A ladder of bounds on the lowest ¹A₁, ³B₂ and ¹B₂ levels of Li₂⁴⁺ beside a charge −1 (isosceles triangle with apex angle 90°, R = 0.6 bohr)

Two electrons move in the continuum around fixed point charges: Li(1) and Li(2) are each a distance R from X, at an angle of 90°, where R = 0.6. In atomic units Ĥ = h₁ + h₂ + 1/r₁₂, with h = −∇²/2 − 3/r_Li(1) + 1/r_X − 3/r_Li(2). Energies omit the Coulomb energy among the centres, −2·3/0.6 + 9/0.8485 ≈ 0.607. The point group is C2v, with Li(1) at (0, 0.42, −0.06), X at (0, 0, 0.36) and Li(2) at (0, −0.42, −0.06). In each of the sectors ¹A₁ (totally symmetric), ³B₂ (transforming like y) and ¹B₂, the levels are E₀ ≤ E₁ ≤ …, with each multiplet counted once. Enclose E₀.

Bounds are rounded outwards (lower ones and ρ down, upper ones up). Percentage gaps come from the printed numbers.

The simplest bound drops the negative charge, which only repels the electrons, and unites the other centres. With the hydrogen-like g_A = −∇²/2 − 6/r_A, h ≥ (1/2)g_Li(1) + (1/2)g_Li(2), so dropping the electrons' own repulsion and filling each g's shells gives at least −36 for singlets (1s²) and −22.5 for triplets (1s 2s). The states of h below −1.04 are counted by the eigenvalues above 1 of its Birman–Schwinger kernel. Expanding that in 1518 Sturmians, with a bound on the rest, shows that eigenvalue number 15 is at most 0.938, so there are only 14: 7×a₁ + 3×b₂ + 3×b₁ + a₂. Gaussian orbitals |i⟩ approximate those, and 2×b₂ + a₂ + 3×a₁ + b₁ more, marked °, allow for correlation. Bounds on their residuals prove h ≥ Σ eᵢ|i⟩⟨i| − 1.04(1 − P), where P projects on all 21. These are the main ones used below, with their radius about the centre of |charge|, their mean inverse distance from each kind of centre (which shows where they sit) and their e:

orbital | √⟨r²⟩ | ⟨1/r_Li(1)⟩ | ⟨1/r_X⟩ | e
1a₁ | 0.627 | 2.20 | 1.61 | −7.185
1b₂ | 0.803 | 2.08 | 1.31 | −4.892
2a₁ | 1.40 | 0.92 | 0.93 | −2.560
3a₁ | 1.8 | 0.77 | 0.74 | −2.261
2b₂ | 2.2 | 0.68 | 0.56 | −1.709
3b₂ | 2.2 | 0.58 | 0.58 | −1.423
4b₂° | 1.5 | 2.08 | 1.13 | −0.426

¹A₁ has 10·11/2 (a₁⊗a₁) + 5·6/2 (b₂⊗b₂) + 4·5/2 (b₁⊗b₁) + 2·3/2 (a₂⊗a₂) = 83 configurations. ³B₂ has 10·5 (a₁⊗b₂) + 4·2 (b₁⊗a₂) = 58 configurations. ¹B₂ has 10·5 (a₁⊗b₂) + 4·2 (b₁⊗a₂) = 58 configurations. Without repulsion a configuration has its bare energy, the sum of its e. A state with an electron outside P is only known to lie above −7.185 − 1.04 = −8.225, a ceiling on every bound from these orbitals. Bazley's projection restores part of the repulsion: by Cauchy–Schwarz, 1/r₁₂ is at least the operator that is (Q r₁₂ Q)⁻¹ on a set Q of configurations and 0 elsewhere, so that replacement lowers every level.

Alone in Q, a configuration is lifted by 1/⟨r₁₂⟩, which is less than its true ⟨1/r₁₂⟩, while the others stay at their bare energies. The lowest few are:

sector | configuration | bare | ⟨r₁₂⟩ | bare + 1/⟨r₁₂⟩ | ⟨1/r₁₂⟩
¹A₁ | (1a₁)² | −7.185 − 7.185 = −14.370 | 0.7941 | −13.11 | 1.67
¹A₁ | (1b₂)² | −4.892 − 4.892 = −9.784 | 1.007 | −8.79 | 1.44
¹A₁ | 1a₁ 2a₁ | −7.185 − 2.560 = −9.745 | 1.327 | −8.99 | 0.981
¹A₁ | 1a₁ 3a₁ | −7.185 − 2.261 = −9.446 | 1.735 | −8.87 | 0.781
³B₂ | 1a₁ 1b₂ | −7.185 − 4.892 = −12.077 | 1.124 | −11.19 | 1.01
³B₂ | 1a₁ 2b₂ | −7.185 − 1.709 = −8.894 | 2.155 | −8.43 | 0.557
³B₂ | 1a₁ 3b₂ | −7.185 − 1.423 = −8.608 | 2.120 | −8.14 | 0.563
³B₂ | 1a₁ 4b₂° | −7.185 − 0.426 = −7.611 | 1.324 | −6.86 | 1.09
¹B₂ | 1a₁ 1b₂ | −7.185 − 4.892 = −12.077 | 0.7035 | −10.66 | 1.96
¹B₂ | 1a₁ 2b₂ | −7.185 − 1.709 = −8.894 | 2.145 | −8.43 | 0.632
¹B₂ | 1a₁ 3b₂ | −7.185 − 1.423 = −8.608 | 2.114 | −8.13 | 0.581
¹B₂ | 1a₁ 4b₂° | −7.185 − 0.426 = −7.611 | 1.297 | −6.84 | 1.46

With Q made of all configurations of the lowest orbitals (13 s in all), each sector's first two levels are bounded as follows:

orbitals | size of Q in ¹A₁ | E₀ ≥ | E₁ ≥ | size of Q in ³B₂ | E₀ ≥ | E₁ ≥ | size of Q in ¹B₂ | E₀ ≥ | E₁ ≥
1 | 1 | −13.111 | −9.784 | 0 | −12.077 | −8.894 | 0 | −12.077 | −8.894
2 | 2 | −13.055 | −9.745 | 1 | −11.188 | −8.894 | 1 | −10.656 | −8.894
3 | 3 | −13.051 | −9.745 | 1 | −11.188 | −8.894 | 1 | −10.656 | −8.894
4 | 5 | −13.047 | −9.446 | 2 | −11.188 | −8.894 | 2 | −10.654 | −8.894
6 | 10 | −13.016 | −8.991 | 6 | −11.168 | −8.608 | 6 | −10.617 | −8.608
9 | 18 | −13.016 | −8.985 | 13 | −11.164 | −8.417 | 13 | −10.610 | −8.395
14 | 41 | −13.006 | −8.961 | 24 | −11.161 | −8.416 | 24 | −10.608 | −8.395
17 | 55 | −12.980 | −8.958 | 38 | −11.115 | −8.387 | 38 | −10.508 | −8.353
21 | 83 | −12.904 | −8.910 | 58 | −11.103 | −8.385 | 58 | −10.437 | −8.345

For a normalized ψ of K symmetrized correlated Gaussians, λ = ⟨Ĥ⟩ is an upper bound and r = (Ĥ − λ)ψ is the residual. If λ < ρ ≤ E₁, then (Ĥ − E₀)(Ĥ − ρ) ≥ 0, which gives Temple's E₀ ≥ λ − ‖r‖²/(ρ − λ). Even with half its kinetic energy, h is certified to stay above −11.8. So with T the electrons' kinetic energy and any s > 0, Ĥ + c ≥ (T + s)/2 for c = 23.6 + s/2. Dividing the product by Ĥ + c discounts the residual's short wavelengths, and gives the weighted bound E₀ ≥ λ − μ(ρ + c)/(ρ − λ) for a certified μ ≥ 2⟨r|(T + s)⁻¹|r⟩. Both norms are rounded up far enough to cover the rounding of λ.

¹A₁ has ρ = −8.91, s = 5 and c = 26.1:

K | λ | ‖r‖² | μ | Temple's bound | weighted bound | seconds
4 | −12.714 | 30.3 | 0.213 | −20.68 | −13.677 | 0.1
8 | −12.786 | 21.1 | 0.0617 | −18.23 | −13.060 | 0.3
16 | −12.8050 | 13.5 | 0.0173 | −16.28 | −12.8814 | 0.8
32 | −12.81132 | 4.48 | 0.00189 | −13.96 | −12.81965 | 1.7
64 | −12.811985 | 1.91 | 0.000205 | −13.302 | −12.812889 | 4.6
128 | −12.812054 | 0.575 | 2.63×10⁻⁵ | −12.960 | −12.812170 | 12
256 | −12.8120619 | 0.396 | 4.83×10⁻⁶ | −12.914 | −12.8120832 | 42

In the last row ρ − λ = 3.9020619, so the weighted bound subtracts 4.83×10⁻⁶·17.19/3.9020619 ≤ 0.0000213.

³B₂ has ρ = −8.385, s = 5 and c = 26.1:

K | λ | ‖r‖² | μ | Temple's bound | weighted bound | seconds
4 | −10.975 | 31.7 | 0.206 | −23.3 | −12.384 | 0.1
8 | −11.055 | 22.8 | 0.0556 | −19.60 | −11.424 | 0.3
16 | −11.0768 | 9.92 | 0.00988 | −14.77 | −11.1419 | 0.6
32 | −11.08039 | 4.91 | 0.00150 | −12.91 | −11.09025 | 1.5
64 | −11.08093 | 1.34 | 0.000154 | −11.578 | −11.08195 | 4.4
128 | −11.080989 | 0.608 | 2.08×10⁻⁵ | −11.307 | −11.081126 | 11
256 | −11.0809954 | 0.418 | 4.11×10⁻⁶ | −11.237 | −11.0810225 | 39

In the last row ρ − λ = 2.6959954, so the weighted bound subtracts 4.11×10⁻⁶·17.715/2.6959954 ≤ 0.0000271.

¹B₂ has ρ = −8.345, s = 5 and c = 26.1:

K | λ | ‖r‖² | μ | Temple's bound | weighted bound | seconds
4 | −10.160 | 30.0 | 0.226 | −26.7 | −12.371 | 0.07
8 | −10.242 | 18.0 | 0.0856 | −19.74 | −11.044 | 0.1
16 | −10.273 | 10.1 | 0.0188 | −15.52 | −10.447 | 0.3
32 | −10.2807 | 5.49 | 0.00272 | −13.12 | −10.3057 | 0.8
64 | −10.28176 | 2.18 | 0.000342 | −11.41 | −10.28490 | 2.5
128 | −10.281878 | 0.867 | 4.10×10⁻⁵ | −10.730 | −10.282254 | 9.0
256 | −10.2818910 | 0.417 | 6.79×10⁻⁶ | −10.498 | −10.2819533 | 41

In the last row ρ − λ = 1.9368910, so the weighted bound subtracts 6.79×10⁻⁶·17.755/1.9368910 ≤ 0.0000623.

Here are the lower bounds together. In brackets is each one's gap to the best upper bound, relative to the ionization energy (the ion's ground energy, from a separate trial function, less this level's upper bound: −7.184 + 12.812 = 5.628 for ¹A₁, −7.184 + 11.080 = 3.896 for ³B₂, −7.184 + 10.281 = 3.097 for ¹B₂).

method | ¹A₁ | ³B₂ | ¹B₂
united positive centres | −36 (412%) | −22.5 (293%) | −36 (830%)
bare | −14.370 (28%) | −12.077 (26%) | −12.077 (58%)
Bazley, one configuration | −13.111 (5.3%) | −11.188 (2.7%) | −10.656 (12%)
Bazley, 21 orbitals | −12.904 (1.6%) | −11.103 (0.56%) | −10.437 (5.0%)
Temple | −12.914 (1.8%) | −11.237 (4.0%) | −10.498 (7.0%)
weighted | −12.8120832 (0.00038%) | −11.0810225 (0.00070%) | −10.2819533 (0.0020%)
E₀ ∈ | [−12.8120832, −12.8120619] | [−11.0810225, −11.0809954] | [−10.2819533, −10.2818910]

³B₂ − ¹A₁ is in [1.7310394, 1.7310878], and the first row whose bound on ³B₂ proves that order is "bare". ¹B₂ − ¹A₁ is in [2.5301086, 2.5301922], and the first row whose bound on ¹B₂ proves that order is "bare". The lowest triplet is ³B₂, as the same methods give ³B₁ ≥ −9.066, ³A₁ ≥ −8.986 and at least −8.225 in every other sector. The last trial functions have these means, which are not bounds (Σ runs over the electrons, and equivalent centres are averaged):

state | kinetic energy | r₁₂ | 1/r₁₂ | Σ1/r_Li(1) | Σ1/r_X
¹A₁ | 8.117 | 0.891 | 1.447 | 4.252 | 3.138
³B₂ | 10.138 | 1.17 | 0.971 | 4.176 | 2.867
¹B₂ | 8.800 | 0.848 | 1.625 | 3.918 | 2.801